Four strictly correlated electrons in a dot of 11 squares

In the continuous plane, the density ρ is constant on unit squares, listed with their lowest corners: A (1,0) 0.35, B (2,0) 0.4, C (3,0) 0.15, D (0,1) 0.2, E (1,1) 0.65, F (2,1) 0.75, G (3,1) 0.3, H (0,2) 0.1, J (1,2) 0.4, K (2,2) 0.5, L (3,2) 0.2. Pairs at distance d repel with w = 1/d. V is the least mean repulsion of any plan, a joint distribution of the 4 positions with density ρ.

Bounds on V are rounded outwards (lower ones down, upper ones up). Gaps come from the printed numbers.

With ∫rρ = (8.65, 6.3) and ∫r²ρ ≈ 34.167, the mean d² of a pair is at most (2/3)(34.167 − 114.513/4) ≈ 3.693, which would need a fixed centre of mass. As w is falling and convex in d², V ≥ 3.122.

A plan on cell centres becomes a continuous one, with the same distances, when all particles slide together across their cells. This one gives V ≤ 3.985:
probability | cells | d² | repulsion, rounded
0.1 | ADFK | 2, 2, 5, 4, 5, 1 | 0.707 + 0.707 + 0.447 + 0.500 + 0.447 + 1.000 = 3.808
0.1 | AEFK | 1, 2, 5, 1, 2, 1 | 1.000 + 0.707 + 0.447 + 1.000 + 0.707 + 1.000 = 4.861
0.15 | AFJL | 2, 4, 8, 2, 2, 4 | 0.707 + 0.500 + 0.354 + 0.707 + 0.707 + 0.500 = 3.475
0.1 | BDFJ | 5, 1, 5, 4, 2, 2 | 0.447 + 1.000 + 0.447 + 0.500 + 0.707 + 0.707 = 3.808
0.05 | BEFK | 2, 1, 4, 1, 2, 1 | 0.707 + 1.000 + 0.500 + 1.000 + 0.707 + 1.000 = 4.914
0.25 | BEGK | 2, 2, 4, 4, 2, 2 | 0.707 + 0.707 + 0.500 + 0.500 + 0.707 + 0.707 = 3.828
0.15 | CEFJ | 5, 2, 8, 1, 1, 2 | 0.447 + 0.707 + 0.354 + 1.000 + 1.000 + 0.707 = 4.215
0.05 | EFGH | 1, 4, 2, 1, 5, 10 | 1.000 + 0.500 + 0.707 + 1.000 + 0.447 + 0.316 = 3.970
0.05 | EFHL | 1, 2, 5, 5, 2, 9 | 1.000 + 0.707 + 0.447 + 0.447 + 0.707 + 0.333 = 3.641

For a lower bound, take any plan and round each coordinate up or down at random, independently and without bias, to a mesh of spacing h. That adds a variance of h²/6 on average, so if w″ ≤ κ the repulsion rises by at most κh²/6 for each pair and axis, or 2κh² in all. Lowering 1/d to (3c² − d²)/(2c³) for d < c makes κ = 2/c³. Whatever the plan, each cell's weight goes equally to its corners, giving node occupations m. So for any potential u on the nodes, the rounded plan costs at least the mesh bound, Σmu + min(repulsion − Σu), minimized over all their configurations. For h = 1 and c = 2, with an optimal u rounded:
y = 0, x = 1, 2, 3, 4: m = 0.0875, 0.1875, 0.1375, 0.0375; u = 0.213, 0.375, 0.281, 0
y = 1, x = 0, 1, 2, 3, 4: m = 0.05, 0.3, 0.5375, 0.4, 0.1125; u = 0.137, 0.586, 0.804, 0.643, 0.204
y = 2, x = 0, 1, 2, 3, 4: m = 0.075, 0.3375, 0.575, 0.4375, 0.125; u = 0.174, 0.635, 0.873, 0.695, 0.234
y = 3, x = 0, 1, 2, 3, 4: m = 0.025, 0.125, 0.225, 0.175, 0.05; u = 0.004, 0.321, 0.529, 0.381, 0.064
Rounded down, Σmu is 2.3143 and the minimum is 0.6904, with particles at (1, 1), (3, 1), (1, 2) and (3, 3).

Finer meshes, with upper bounds from sliding plans across cells of side h (the best of which stands for V in gap/V), give
h | nodes | c | mesh bound | 2κh², rounded up | V ≥ | V ≤ | gap/V | time
1 | 19 | 2 | 3.004 | 0.500 | 2.504 | 3.985 | 41% | 0.04 s
1/2 | 59 | 1.6 | 3.362 | 0.245 | 3.117 | 3.664 | 15% | 0.6 s
1/3 | 121 | 1.5 | 3.440 | 0.132 | 3.308 | 3.608 | 8.3% | 5 s

Averages over the finest plan (uncertified):
one electron in | the others' centre | nearest neighbour
A, around (1.5, 0.5) | (2.4, 1.9) | 1.4
B, around (2.5, 0.5) | (2.0, 1.9) | 1.4
C, around (3.5, 0.5) | (1.9, 1.8) | 1.6
D, around (0.5, 1.5) | (2.5, 1.6) | 1.6
E, around (1.5, 1.5) | (2.4, 1.6) | 1.3
F, around (2.5, 1.5) | (2.1, 1.6) | 1.3
G, around (3.5, 1.5) | (1.7, 1.6) | 1.4
H, around (0.5, 2.5) | (2.4, 1.4) | 1.7
J, around (1.5, 2.5) | (2.4, 1.3) | 1.4
K, around (2.5, 2.5) | (2.0, 1.3) | 1.3
L, around (3.5, 2.5) | (1.9, 1.4) | 1.6